Where are the electrons of At²⁶⁺?

The astatine ion At²⁶⁺ has 59 electrons and a fixed nucleus, with H = Σᵢ(−½∇ᵢ² − 85/rᵢ) + W (continuum, nonrelativistic, atomic units), where W sums 1/rᵢⱼ over 1711 pairs. Let n count the electrons within R of the nucleus. Bound ⟨n⟩ in an exact ground state, of energy E, for R = 0.024, 0.082, 0.22, 0.41 and 0.7 bohr.

Bounds are rounded outwards (lower ones down, upper ones up). The gap and percentages come from the printed numbers.

The Hartree–Fock determinant [Kr] 4d¹⁰ 4f¹³ ²F° gives E ≤ −20981. So for any number t, a lower bound L on H + tn gives, in the ground state, t⟨n⟩ ≥ L − E ≥ L + 20981. Smearing the 59 electrons to Gaussians of width s lowers their repulsion, and their difference from a screening charge (charges q shaped like exp(−r²/a²)) has a positive Coulomb energy. Dropping that square gives Onsager's inequality W ≥ Σᵢu(rᵢ) − D, with u(r) = maxₛ[Σq erf(r/√(a² + s²))/r − 1/(√(2π)s)] and D = ΣΣqq′/√(π(a² + a′²)). That leaves independent electrons, whose lowest levels we add up. At t = 0, (q, a) = (1.7, 0.017), (5.6, 0.049), (15.5, 0.12), (36, 0.33) gives D ≤ 6580.65 (the unrounded sum of self-energies near 67.8, 255, 799, 1567 and cross terms near 207, 245, 209, 756, 682, 1793). At a few radii, with one term for each Gaussian and the smeared electron's self-energy last, adding the terms as rounded:

r | best s | u(r) | screened charge 85 − ru
0.01 | 0.012 | 86 + 124 + 145 + 123 − 33 = 445 | 80.6
0.02 | 0.015 | 67 + 117 + 143 + 123 − 27 = 423 | 76.5
0.05 | 0.024 | 33.4 + 90.2 + 135.3 + 121.8 − 16.6 = 364.1 | 66.8
0.1 | 0.037 | 17.0 + 54.8 + 114.7 + 118.7 − 10.8 = 294.4 | 55.6
0.2 | 0.063 | 8.5 + 28.0 + 74.6 + 108.0 − 6.3 = 212.8 | 42.4
0.5 | 0.15 | 3.40 + 11.20 + 30.99 + 68.32 − 2.66 = 111.25 | 29.4
1 | 0.38 | 1.70 + 5.60 + 15.49 + 35.82 − 1.05 = 57.56 | 27.4

Lower bounds on the filled levels of −½∇² − 85/r + u are 1s² −3184.81, 2s² −568.88, 2p⁶ −551.52, 3s² −159.96, 3p⁶ −151.26, 3d¹⁰ −134.52, 4s² −57.25, 4p⁶ −53.25, 4d¹⁰ −45.71, 4f¹³ −35.38, so E ≥ −14740.22 − 6580.65 ≥ −21321. That gap, 340 or 1.6% of the upper bound's size, gets divided by t, so t can't be small, while a large t distorts the atom.

The term tn is a barrier of radius R for t > 0, which bounds the count from below, and a well for t < 0, which bounds it from above. The screening is refitted each time. The table has the best t tried from a round series, and, if that gives information, a smaller and a larger one.

R | t | L | count
0.024 | 700 | −19961 | ≥ 1.4
0.024 | 1500 | −18569 | ≥ 1.6
0.024 | 3000 | −16517 | ≥ 1.4
0.024 | −700 | −22827 | ≤ 2.7
0.024 | −1500 | −24765 | ≤ 2.6
0.024 | −3000 | −29305 | ≤ 2.8
0.082 | 150 | −19877 | ≥ 7.3
0.082 | 300 | −18581 | ≥ 8.0
0.082 | 700 | −16060 | ≥ 7.0
0.082 | −150 | −22926 | ≤ 13.0
0.082 | −300 | −24726 | ≤ 12.5
0.082 | −700 | −30615 | ≤ 13.8
0.22 | 50 | −19969 | ≥ 20.2
0.22 | 100 | −18740 | ≥ 22.4
0.22 | 200 | −16869 | ≥ 20.5
0.22 | −50 | −22809 | ≤ 36.6
0.22 | −100 | −24487 | ≤ 35.1
0.22 | −200 | −28419 | ≤ 37.2
0.41 | 20 | −20446 | ≥ 26.7
0.41 | 50 | −19341 | ≥ 32.8
0.41 | 100 | −17793 | ≥ 31.8
0.41 | −50 | −23890 | ≤ 58.2
0.41 | −100 | −26678 | ≤ 57.0
0.41 | −200 | −32426 | ≤ 57.3
0.7 | 20 | −20189 | ≥ 39.6
0.7 | 50 | −18800 | ≥ 43.6
0.7 | 100 | −17207 | ≥ 37.7
0.7 | −700 | −62583 | ≤ 59.5 (no information)

For the barrier of height 1500 and radius 0.024, (q, a) = (1.4, 0.019), (6.4, 0.054), (15.4, 0.13), (35.5, 0.33) gives D ≤ 6422.51 and, per electron, the lower bounds 1s² −2152.42, 2p⁶ −507.26, 2s² −487.22, 3s² −142.51, 3p⁶ −140.28, 3d¹⁰ −136.47, 4s² −52.67, 4p⁶ −50.35, 4d¹⁰ −46.13, 4f¹³ −35.65, so H + tn ≥ −12146.43 − 6422.51 ≥ −18569. Hence ⟨n⟩ ≥ (−18569 + 20981)/1500 ≥ 1.6.

For the well of depth 1500 and radius 0.024, (q, a) = (1.9, 0.016), (5.5, 0.041), (16.3, 0.12), (35.1, 0.33) gives D ≤ 6832.70 and, per electron, the lower bounds 1s² −4370.57, 2p⁶ −647.74, 2s² −620.77, 3p⁶ −172.14, 3s² −170.10, 3d¹⁰ −131.53, 4s² −59.94, 4p⁶ −58.71, 4d¹⁰ −45.01, 4f¹³ −34.75, so H + tn ≥ −17931.45 − 6832.70 ≥ −24765. Hence ⟨n⟩ ≤ (−24765 + 20981)/(−1500) ≤ 2.6.

Taking the best rows, and that the count lies between 0 and 59:

R | subshells with ⟨r⟩ < R | determinant's count | certified count | enclosed charge 85 − ⟨n⟩
0.024 | 1s | 2.0 | 1.6 to 2.6 | 82.4 to 83.4
0.082 | 1s 2s 2p | 10.0 | 8.0 to 12.5 | 72.5 to 77.0
0.22 | 1s 2s 2p 3s 3p 3d | 27.9 | 22.4 to 35.1 | 49.9 to 62.6
0.41 | 1s 2s 2p 3s 3p 3d 4s 4p 4d 4f | 45.8 | 32.8 to 57.0 | 28.0 to 52.2
0.7 | 1s 2s 2p 3s 3p 3d 4s 4p 4d 4f | 58.0 | 43.6 to 59.0 | 26.0 to 41.4

The intervals span 50%, 45%, 46%, 53% and 27% of the determinant's counts. On average at most 15.4 electrons lie beyond 0.7 bohr.